Shooting with a truncated series for a Coulomb-plus-linear potential in four dimensions

(a) A particle in four dimensions has H = −∇² + V with V = r/5 − 6/r (ħ²/2m = 1). E₀ is its lowest energy. Enclose E₀ with a few terms of a Taylor series.
(b) As in (a), with V = r/5 − 10/r.

(a) The ground state has no node, so work among radial states. Here ∇²ψ = ψ″ + 3ψ′/r, with weight r³.

Solve (H − E)Pφ = 0 by a series P = Σcₙrⁿ with c₀ = 1, and cut it off, leaving (H − E)Pφ = Rφ. If P > 0 and R ≥ 0, Barta's inequality gives E₀ ≥ E. If R ≤ 0 up to a first zero of P, then Pφ cut off there is a trial state, and E₀ ≤ E.

With E = −39/10 and φ = e^(−5r/2), n(n + 2)cₙ = (5n − 7/2)cₙ₋₁ − (47/20)cₙ₋₂ + (1/5)cₙ₋₃. So c₁ = (3/2)/3 = 1/2 and c₂ = (13/4 − 47/20)/8 = 9/80. Stopping there,
  P = 9r²/80 + r/2 + 1 > 0
  R = 9r³/400 − 263r²/1600 + 51r/160 = (9/400)r(r − 263/72)² + 4271r/230400 ≥ 0
so E₀ ≥ −39/10 = −3.9.

With E = −15/4 and φ = e^(−2r), n(n + 2)cₙ = (4n − 4)cₙ₋₁ − (1/4)cₙ₋₂ + (1/5)cₙ₋₃. So c₁ = 0/3 = 0 and c₂ = (−1/4)/8 = −1/32. Stopping there,
  P(7) = 1 − 49/32 < 0
  −R = r³/160 − r²/128 + r/20 = (1/160)r(r − 5/8)² + 487r/10240 ≥ 0 up to r = 7
so E₀ ≤ −15/4 = −3.75.

So −3.900 ≤ E₀ ≤ −3.750, a gap of 3.6% of the kinetic energy (4.19). Numerically (uncertified) E₀ ≈ −3.8029. On the same scale the lower bound misses it by 2.3%, and the upper by 1.3%.

(b) With E = −111/10 and φ = e^(−3r), n(n + 2)cₙ = (6n − 7)cₙ₋₁ + (21/10)cₙ₋₂ + (1/5)cₙ₋₃. So c₁ = (−1)/3 = −1/3 and c₂ = (−5/3 + 21/10)/8 = 13/240. Stopping there,
  P = 13r²/240 − r/3 + 1 = (1/36)(r − 6)² + 19r²/720 > 0
  R = 13r³/1200 + 113r²/2400 + 23r/240 ≥ 0
so E₀ ≥ −111/10 = −11.1.

With E = −11 and φ = e^(−3r), n(n + 2)cₙ = (6n − 7)cₙ₋₁ + 2cₙ₋₂ + (1/5)cₙ₋₃. So c₁ = (−1)/3 = −1/3, c₂ = (−5/3 + 2)/8 = 1/24, c₃ = (11/24 − 2/3 + 1/5)/15 = −1/1800 and c₄ = (−17/1800 + 1/12 − 1/15)/24 = 13/43200. Stopping there,
  P = 13r⁴/43200 − r³/1800 + r²/24 − r/3 + 1 = (13/43200)r²(r − 12/13)² + (1/36)(r − 6)² + 319r²/23400 > 0
  R = 13r⁵/216000 + 53r⁴/108000 + 611r³/43200 ≥ 0
so E₀ ≥ −11.

With E = −109/10 and φ = e^(−3r), n(n + 2)cₙ = (6n − 7)cₙ₋₁ + (19/10)cₙ₋₂ + (1/5)cₙ₋₃. So c₁ = (−1)/3 = −1/3, c₂ = (−5/3 + 19/10)/8 = 7/240 and c₃ = (77/240 − 19/30 + 1/5)/15 = −3/400. Stopping there,
  P(4) = 1 − 4/3 + 7/15 − 12/25 < 0
  −R = 3r⁴/2000 + 101r³/12000 + 111r²/800 ≥ 0 up to r = 4
so E₀ ≤ −109/10 = −10.9.

So −11.000 ≤ E₀ ≤ −10.900, a gap of 0.89% of the kinetic energy (11.2). Numerically (uncertified) E₀ ≈ −10.9915. On the same scale the lower bounds −11.100 and −11.000 miss it by 0.97% and 0.076%, and the upper by 0.82%.